Quantum free energy of a tilted sextic well at T = 1/2

With ħ and Boltzmann's constant 1, H = p²/2 + V on the whole line, and V = (1/4)x⁶ + (1/4)x. Bound F = −T ln Z, where Z = tr e^(−H/T).

Bounds are rounded outwards (lower ones down, upper ones up), and the gaps between them come from the printed numbers, unless stated otherwise.

Take a Gaussian state centred at −1/9 with variances 1/3 in x and 6/7 in p. By Wick, ⟨x⁶⟩ ≈ 0.6180, so ⟨H⟩ ≈ 0.4286 + 0.1545 − 0.0278 ≈ 0.5553. The variances' product is (n + ½)² = 2/7, and that Bose occupation n gives the entropy S = (n + 1)ln(n + 1) − n ln n ≈ 0.1513. Any state has ⟨H⟩ − TS ≥ F (Gibbs–Bogoliubov), so F ≤ 0.4797.

Oscillator states |n⟩ of frequency 13/8 about −1/8 have ⟨H⟩ ≈ 0.14565n³ + 0.25176n² + 1.1377n + 0.50116, whose lowest values are 0.501, 2.036, 4.949, 10.113, 18.402. By Peierls's inequality their Boltzmann factors sum to at most Z, so all those with n ≤ 39 together give F ≤ 0.4785.

From below, V = (27/64)x² + (1/4)x − 27/128 + P with P = ((1/4)x² + 3/8)(x² − 3/4)² ≥ 0. Dropping P lowers every level, and leaves a harmonic well with floor −857/3456 at −8/27 and ω² = 27/32. The floor plus T ln(2 sinh(ω/2T)), about −0.2480 + 0.3725, gives F ≥ 0.1245.

Golden–Thompson, tr e^(A+B) ≤ tr e^A e^B, puts F above its classical value: Z ≤ √(T/2π) ∫e^(−V/T). The first factor is 0.2821, and interval arithmetic puts the integral at most 2.189, so F ≥ 0.2410. Keeping ω²(x + 1/4)²/2 with the kinetic energy, for ω = 5/4, Mehler's kernel gives Z ≤ √(ω/(2π sinh(ω/T))) ∫exp((κ(x + 1/4)² − V)/T) with κ = ω²/2 − Tω tanh(ω/2T) ≈ 0.2511. The first factor is 0.18133, and with κ unrounded the integral is at most 2.72811, so F ≥ 0.3519.

Jensen's inequality for paths about their centroid (Feynman–Hibbs) smears V with variance 1/(12T) = 1/6 into (1/4)x⁶ + (5/8)x⁴ + (5/16)x² + (1/4)x + 5/288. The same formula then bounds Z from below, with an integral of at least 1.37455, so F ≤ 0.4737. Binding paths to their centroid with frequency ω = 5/3 (Feynman–Kleinert) cuts the variance to v = (T/ω²)(u coth u − 1) ≈ 0.142196, where u = ω/2T, and adds T ln(sinh u/u) − ω²v/2 ≈ 0.01569. The potential is then about 0.25x⁶ + 0.5332x⁴ + 0.2275x² + 0.25x + 0.02647. Unrounded, it gives an integral of at least 1.4354, so F ≤ 0.4521.

Another split, picked for its gap in a larger basis, is V = 3x² + (1/4)x − 4 + P with P = ((1/4)x² + 1)(x² − 2)². Now keep P, and let Π project on the harmonic well's lowest states. The levels of ΠHΠ bound F from above. Replacing P by the smaller PΠ(ΠPΠ)⁻¹ΠP (Bazley–Fox) bounds it from below, and changes only finitely many harmonic levels, so the rest sum exactly. Gaps are relative to the estimated mean energy above V's minimum, Δ ≈ 0.698.
states | F ≥ | F ≤ | gap/Δ | time
2 | 0.311 | 0.601 | 42% | <0.01 s
4 | 0.427 | 0.440 | 1.9% | <0.01 s
6 | 0.4308 | 0.4371 | 0.90% | <0.01 s
8 | 0.43172 | 0.43258 | 0.12% | <0.01 s
12 | 0.432024 | 0.432107 | 0.012% | <0.01 s
16 | 0.4320435 | 0.4320491 | 0.00080% | <0.01 s
24 | 0.4320444 | 0.4320446 | 2.9×10⁻⁵% | <0.01 s
With 8 states the first levels lie in [0.4641, 0.4649], [1.824, 1.829], [3.81, 3.83], [6.25, 6.31], [9.05, 9.38]. With the first split, 12 states would leave an unrounded gap of 0.97% of Δ.

These are the bounds on F over a range of temperatures, with each simple method's parameters chosen anew.
T | harmonic: F ≥ | classical: F ≥ | Mehler: F ≥ | 24 states | Gaussian: F ≤ | Peierls: F ≤ | Hibbs: F ≤ | Kleinert: F ≤
2 | −1.450 | −0.795 | −0.731 | [−0.672, −0.671] | −0.458 | −0.538 | −0.665 | −0.667
1 | −0.250 | 0.054 | 0.136 | [0.206, 0.207] | 0.303 | 0.282 | 0.222 | 0.216
1/2 | 0.124 | 0.241 | 0.351 | [0.432, 0.433] | 0.480 | 0.479 | 0.474 | 0.453
1/4 | 0.204 | 0.209 | 0.363 | [0.463, 0.464] | 0.501 | 0.500 | 0.617 | 0.494
1/8 | 0.214 | 0.123 | 0.335 | [0.464, 0.465] | 0.501 | 0.501 | 1.514 | 0.499